Quantum bond vibrations in a C₁₆H₁₂⁻ skeleton with one five-membered ring, one six-membered ring and one seven-membered ring

In a Su–Schrieffer–Heeger model without Coulomb terms, 17 π electrons in all, each of spin ½, move on 16 carbon atoms, bonded along 1–2–3–4–5–6–7–8–9–10–11–1, 3–9, 8–12–13–14–15–16–12. The one-electron matrix h has −t on each of the 18 bonds, and each t is the coordinate of its own untruncated oscillator, with the potential (t − 1)²/κ and the quantum ω. In units of an unstrained bond's hopping, κ = 1 and ω = 0.2. Enclose the ground energy E, counted from the free oscillators' zero-point energy.

Bounds are rounded outwards (lower ones down, upper ones up), and both terms of a bond's energy are rounded so as to lower it. The tables' gaps come from the printed numbers.

At t = 1, det(x + h) = (x² + x − 1)(x¹⁴ − x¹³ − 16x¹² + 15x¹¹ + 98x¹⁰ − 85x⁹ − 292x⁸ + 229x⁷ + 445x⁶ − 302x⁵ − 333x⁴ + 177x³ + 107x² − 32x − 12). The occupied Hückel levels are −2.405, −2.069, −1.685, −1.461, −1.164, −0.886, −0.618, −0.558, 0.277, the last singly, which give −21.415. A Lewis structure that doubles 1–11, 2–3, 4–5, 6–7, 8–12, 9–10, 13–14, at t = 2, gives E ≤ −7·3 = −21.

At any geometry the electrons' energy is at least −tr|X| + μ, with X = h − μ, and tr|X| ≤ tr(A + XA⁻¹X)/2 for every matrix A > 0. That is quadratic in the t's, so H lies above a set of softened harmonic oscillators. For μ = 0 and a diagonal A, each atom adds −A/2. A bond gains −ct², with c the mean of 1/A on its two atoms, and its ground energy is −c/(1 − κc) + (ω/2)(√(1 − κc) − 1).
A = 2.5, as in McClelland's bound, gives E ≥ −16·1.25 − 18(0.6667 + 0.0226) = −32.4074. Better, take A = 2.4 on the twelve atoms with two bonds and 2.8 on the four atoms with three bonds:
nine bonds of type 2–2: c = 5/12, 1 − κc = 7/12, energy −0.7143 − 0.0237
six bonds of type 2–3: c = 65/168, 1 − κc = 103/168, energy −0.6311 − 0.0217
three bonds of type 3–3: c = 5/14, 1 − κc = 9/14, energy −0.5556 − 0.0199
So E ≥ −(12·2.4 + 4·2.8)/2 − 9·0.738 − 6·0.6528 − 3·0.5755 = −32.2853.

From above, relaxing the bonds to t = 1 + κp, with p the bond order, moves the levels to −3.74, −3.33, −2.77, −2.31, −1.82, −1.47, −1.07, −0.93, 0.39, at an elastic cost of 6.549. From the unrounded levels, that determinant gives E ≤ −27.931, and mixing in states with one phonon and one electron–hole pair gives E ≤ −28.083 (30 ms). The tables give upper minus lower bound relative to the upper bound's gain over Hückel, here 6.668. The choice A = |X|, with μ at the Fermi level, makes the inequality exact at one geometry, but here μ lies on the half-filled level, so |X| is singular. The first two rows are worked above, and the last bound is a separate certificate with a full matrix A.
A | E ≥ | gap
a number | −32.4074 | 65%
by number of bonds | −32.2853 | 63%
optimized (30 ms) | −28.899 | 12%

The optimized A leaves frequencies of 0.27 to 0.80 times ω. Against the determinant it loses 0.968, 29% of that in the potential's minimum and 71% in zero-point energy, while the phonon admixture gains 0.152. Uncertified:
bonds | relaxed t | mean t in the lower bound
1–2 | 1.65 | 1.67
1–11 | 1.66 | 1.62
2–3 | 1.64 | 1.59
3–4 | 1.38 | 1.43
3–9 | 1.55 | 1.52
4–5 | 1.78 | 1.73
5–6 | 1.52 | 1.53
6–7 | 1.67 | 1.65
7–8 | 1.63 | 1.58
8–9 | 1.38 | 1.41
8–12 | 1.42 | 1.42
9–10 | 1.63 | 1.60
10–11 | 1.65 | 1.66
12–13, 12–16 | 1.57 | 1.56
13–14, 15–16 | 1.69 | 1.68
14–15 | 1.60 | 1.59

one change | range of relaxed t | E ≥, optimized A | E ≤ | gap
ω = 0.03 | as above | −28.283 | −27.956 | 5.0%
ω = 0.3 | as above | −29.230 | −28.147 | 16%
ω = 0.5 | as above | −29.846 | −28.260 | 23%
ω = 1 | as above | −31.235 | −28.484 | 39%
κ = 0.1 | 1.04 to 1.07 | −22.249 | −22.087 | 24%
κ = 0.2 | 1.08 to 1.14 | −23.015 | −22.757 | 19%
κ = 0.3 | 1.12 to 1.22 | −23.768 | −23.426 | 17%
κ = 1.2 | 1.44 to 1.97 | −30.350 | −29.411 | 12%
κ = 1.5 | 1.50 to 2.26 | −32.526 | −31.406 | 11%